The ground-state spin of Fe₆ as a triangle with a dangling site on each vertex

All 6 sites are Fe³⁺ (s = 5/2). H = Σ J Sᵢ·Sⱼ over 6 bonds (model values, cm⁻¹):
J = 40 on 1–4, 2–5, 3–6
J = 20 on 1–2, 1–3, 2–3
Without diagonalizing, which total spin from 0 to 15 has the least energy E(S)? M is the total Sᶻ.

Bounds are rounded outwards (lower ones down, upper ones up) unless marked “about”. Differences and the percentage come from the printed bounds.

Lieb–Mattis fails on the loop 1–2–3–1, with its 3 antiferromagnetic bonds. A best collinear state turns 2, 3, 4 down and frustrates 2–3, for an energy −1125 + 2×125 = −875 and |M| = 0.

S(A) sums the spins on the sites A, and a ⊗ b → c gives the sizes of two spins and of their sum. In a coupled state Sᵢ acts as gᵢS(A) (projection theorem), with g = 1 at first. Joining A to B adds the energy K times the product S(A)·S(B), where K = Σ J gᵢgⱼ over the bonds between them:
  Align S(1,6) to 5: g = 1/2.
  Align S(3,4) to 5: g = 1/2.
  S₂ with S₅, 5/2 ⊗ 5/2 → 0: product (0 − 8.75 − 8.75)/2 = −8.75, K = 40, energy −350.
  S(1,6) with S(3,4), 5 ⊗ 5 → 0: product (0 − 30 − 30)/2 = −30, K = 20×(1/2)×(1/2) + 2×40×(1/2)×(1/2) = 25, energy −750.
So min E ≤ −350 − 750 = −1100, with S = 0. A matrix-product state certifies E(0) ≤ −1182.1. Any sector with a lower bound above that is out.

Split H − 80M into solvable pieces, whose minima add up to a lower bound. M′ is a piece's own M:
  40 S₁·S₄ − 80M′ is least at 5/2 ⊗ 5/2 → 1: 40×(−7.75) − 80×1 = −390; likewise S₂·S₅ and S₃·S₆
  10 S(1,2,3)² is least at spin 1/2: 10×0.75 = 7.5
The pieces' fields total 80 on every site. Subtract the squares' s(s+1) terms, 262.5. The sum is −3×390 + 7.5 − 262.5 = −1425, so at M = S, E(S) ≥ −1425 + 80S. That reaches −1182.1 at S ≈ 3.04, and excludes S ≥ 4.

A moment bound minimizes ⟨H⟩ requiring only ⟨O†O⟩ ≥ 0 for spin polynomials O of a given degree (at degree 3, scalars and vectors on connected sites), and that S² acts as S(S+1) in the moments used. Optimality adds two facts about a sector's lowest state: ⟨[H, Sᵢ·Sⱼ×Sₖ]⟩ = 0, and ⟨[O, [H, O]]⟩ ≥ 0 for O = Σ c Sᵢ·Sⱼ. Certified bounds on E(S) (costs are for S = 0), with a dash where one wasn't run:
S | multiplets | degree 1 (4 moments, <0.1 s) ≥ | degree 2 (30, <0.1 s) ≥ | + optimality (30, <0.1 s) ≥ | + degree 3 (71, <0.1 s) ≥ | trial ≤
0 | 111 | −1312.6 | −1194.9 | −1191.4 | −1182.7 | −1182.1
1 | 315 | −1299.1 | −1180.0 | −1176.4 | −1167.8 | −1155.6
2 | 475 | −1271.8 | −1149.2 | – | – | –
3 | 575 | −1229.6 | −1101.1 | – | – | –
The spins not listed are already excluded.

Degree 1 removes none; degree 2 removes S = 1, 2 and 3. E(0) is enclosed to 0.6 cm⁻¹ (0.051% of 1182.1). So the ground state has S = 0, as the collinear state suggests. The lowest level of another spin lies between −1167.8 + 1182.1 = 14.3 and −1155.6 + 1182.7 = 27.1 cm⁻¹ higher. In H − hM, no higher spin crosses before h = 14.3 cm⁻¹, about 15 T at g = 2 (0.9337 cm⁻¹ per tesla).

Uncertified, symmetrized ⟨Sᵢ·Sⱼ⟩ at S = 0 in the last relaxation (trial state in brackets), for one bond of each symmetry class: −2.99 (−2.97) on 1–2, −8.36 (−8.36) on 1–4.